A sum of squares for two coupled anharmonic coordinates

(a) A particle in two dimensions has H = −∇² + V with V = x⁴/4 + x²y²/4 + y⁴/2 − xy²/4 + y²/2 (ħ²/2m = 1). E₀ is its lowest energy. Enclose E₀ between a sum of squares and a Gaussian.
(b) As in (a), with V = x⁴/4 + x²y²/4 + y⁴/2 − xy²/2 + y²/2.
(c) As in (a), with V = x⁴/4 + x²y²/4 + y⁴/2 − xy² + y²/2.

Bounds are rounded outwards (lower ones down, upper ones up). Gaps and percentages come from the rounded numbers as printed.

(a) For any real vector field W, H = ΣAᵢ†Aᵢ + U with Aᵢ = ∂ᵢ + Wᵢ and U = V + div W − |W|². So E₀ ≥ min U.

W = (2x/3, 2y/3) has div W = 4/3 and |W|² = 4x²/9 + 4y²/9, so
  U = x⁴/4 + x²y²/4 + y⁴/2 − xy²/4 − 4x²/9 + y²/18 + 4/3
    = (1/4)(x² − 8/9)² + (1/2)(y² − 7/36)² + (1/4)(xy − y/2)² + 3y²/16 + 965/864
and E₀ ≥ 965/864 > 1.116.

W = (3x/4, y) has div W = 7/4 and |W|² = 9x²/16 + y², so
  U = x⁴/4 + x²y²/4 + y⁴/2 − xy²/4 − 9x²/16 − y²/2 + 7/4
    = (1/4)(x² + 3y²/8 − 19/16)² + (119/256)(y² − 16x/119 − 87/238)² + (1/16)(xy − y)² + (87/3808)(x − 1)² + 21/16
and E₀ ≥ 21/16 > 1.312.

W = (5x/8 − 1/8, 9y/8) has div W = 7/4 and |W|² = 25x²/64 + 81y²/64 − 5x/32 + 1/64, so
  U = x⁴/4 + x²y²/4 + y⁴/2 − xy²/4 − 25x²/64 − 49y²/64 + 5x/32 + 111/64
    = (1/4)(x² + y²/2 − 137/160)² + (7/16)(y² − 2x/7 − 353/560)² + (1/560)(x − 3/8)² + 35251/25600
and E₀ ≥ 35251/25600 > 1.376.

Upper bound. Let ψ² be Gaussian with variances (α, β) and mean (x₀, 0), so that its kinetic energy is 1/(4α) + 1/(4β). Here ⟨V⟩ = x₀⁴/4 + 3x₀²α/2 + 3α²/4 + x₀²β/4 + αβ/4 + 3β²/2 − x₀β/4 + β/2. With α = 3/5, β = 2/5 and x₀ = 0, E₀ ≤ (5/12 + 5/8) + (27/100 + 3/50 + 6/25 + 1/5) = 1087/600 < 1.812.

So 1.376 ≤ E₀ ≤ 1.812, a gap of 25% of the zero-point energy. Numerically (uncertified) E₀ ≈ 1.7726. On the same scale the lower bounds 1.116, 1.312 and 1.376 miss it by 37%, 26% and 22%, and the upper by 2.2%.

(b) W = (2x/3, 2y/3) has div W = 4/3 and |W|² = 4x²/9 + 4y²/9, so
  U = x⁴/4 + x²y²/4 + y⁴/2 − xy²/2 − 4x²/9 + y²/18 + 4/3
    = (1/4)(x² − 8/9)² + (1/2)(y² − 7/36)² + (1/4)(xy − y)² + 965/864
and E₀ ≥ 965/864 > 1.116.

W = (2x/3, y) has div W = 5/3 and |W|² = 4x²/9 + y², so
  U = x⁴/4 + x²y²/4 + y⁴/2 − xy²/2 − 4x²/9 − y²/2 + 5/3
    = (1/4)(x² + y²/2 − 25/18)² + (7/16)(y² − 4x/7 − 11/63)² + (3/28)(x − 11/27)² + 1121/972
and E₀ ≥ 1121/972 > 1.153.

W = (2x/3 − 1/12, y) has div W = 5/3 and |W|² = 4x²/9 + y² − x/9 + 1/144, so
  U = x⁴/4 + x²y²/4 + y⁴/2 − xy²/2 − 4x²/9 − y²/2 + x/9 + 239/144
    = (1/4)(x² + y²/4 − 73/72)² + (31/64)(y² − 8x/31 − 287/558)² + (1/8)(xy − y)² + (15/496)(x − 13/45)² + 8243/6480
and E₀ ≥ 8243/6480 > 1.272.

W = (7x/10 − 3y²/10, y) has div W = 17/10 and |W|² = 9y⁴/100 − 21xy²/50 + 49x²/100 + y², so
  U = x⁴/4 + x²y²/4 + 41y⁴/100 − 2xy²/25 − 49x²/100 − y²/2 + 17/10
    = (1/4)(x² + 9y²/20 − 1)² + (23/64)(y² − 64x/575 − 44/115)² + x²y²/40 + (319/57500)(x − 80/29)² + 393/290
and E₀ ≥ 393/290 > 1.355.

Upper bound. Here ⟨V⟩ = x₀⁴/4 + 3x₀²α/2 + 3α²/4 + x₀²β/4 + αβ/4 + 3β²/2 − x₀β/2 + β/2. With α = 3/5, β = 2/5 and x₀ = 0, E₀ ≤ (5/12 + 5/8) + (27/100 + 3/50 + 6/25 + 1/5) = 1087/600 < 1.812.

So 1.355 ≤ E₀ ≤ 1.812, a gap of 26% of the zero-point energy. Numerically (uncertified) E₀ ≈ 1.7612. On the same scale the lower bounds 1.116, 1.153, 1.272 and 1.355 miss it by 37%, 35%, 28% and 23%, and the upper by 2.9%.

(c) W = (x/2, y/2) has div W = 1 and |W|² = x²/4 + y²/4, so
  U = x⁴/4 + x²y²/4 + y⁴/2 − xy² − x²/4 + y²/4 + 1
    = (1/4)(x² − y²/2 − 1/2)² + (7/16)(y² − 3/7)² + (1/2)(xy − y)² + 6/7
and E₀ ≥ 6/7 > 0.857.

W = (x/2 − 1/8, 3y/4) has div W = 5/4 and |W|² = x²/4 + 9y²/16 − x/8 + 1/64, so
  U = x⁴/4 + x²y²/4 + y⁴/2 − xy² − x²/4 − y²/16 + x/8 + 79/64
    = (1/4)(x² − y²/6 − 3/4)² + (71/144)(y² − 24x/71 − 33/71)² + (1/3)(xy − y)² + (39/568)(x − 17/78)² + 307/312
and E₀ ≥ 307/312 > 0.983.

W = (3x/4 − 13y²/20, 9y/10) has div W = 33/20 and |W|² = 169y⁴/400 − 39xy²/40 + 9x²/16 + 81y²/100, so
  U = x⁴/4 + x²y²/4 + 31y⁴/400 − xy²/40 − 9x²/16 − 31y²/100 + 33/20
    = (1/4)(x² + y²/2 − 233/200)² + (3/200)(y² − 5x/6 − 23/24)² + (23/2400)(x − 5/4)² + y²/100 + 205111/160000
and E₀ ≥ 205111/160000 > 1.281.

Upper bound. Here ⟨V⟩ = x₀⁴/4 + 3x₀²α/2 + 3α²/4 + x₀²β/4 + αβ/4 + 3β²/2 − x₀β + β/2. With α = 3/5, β = 2/5 and x₀ = 1/5, E₀ ≤ (5/12 + 5/8) + (383/1250 + 8/125 + 6/25 − 2/25 + 1/5) = 26581/15000 < 1.773.

So 1.281 ≤ E₀ ≤ 1.773, a gap of 29% of the zero-point energy. Numerically (uncertified) E₀ ≈ 1.7131. On the same scale the lower bounds 0.857, 0.983 and 1.281 miss it by 50%, 43% and 25%, and the upper by 3.5%.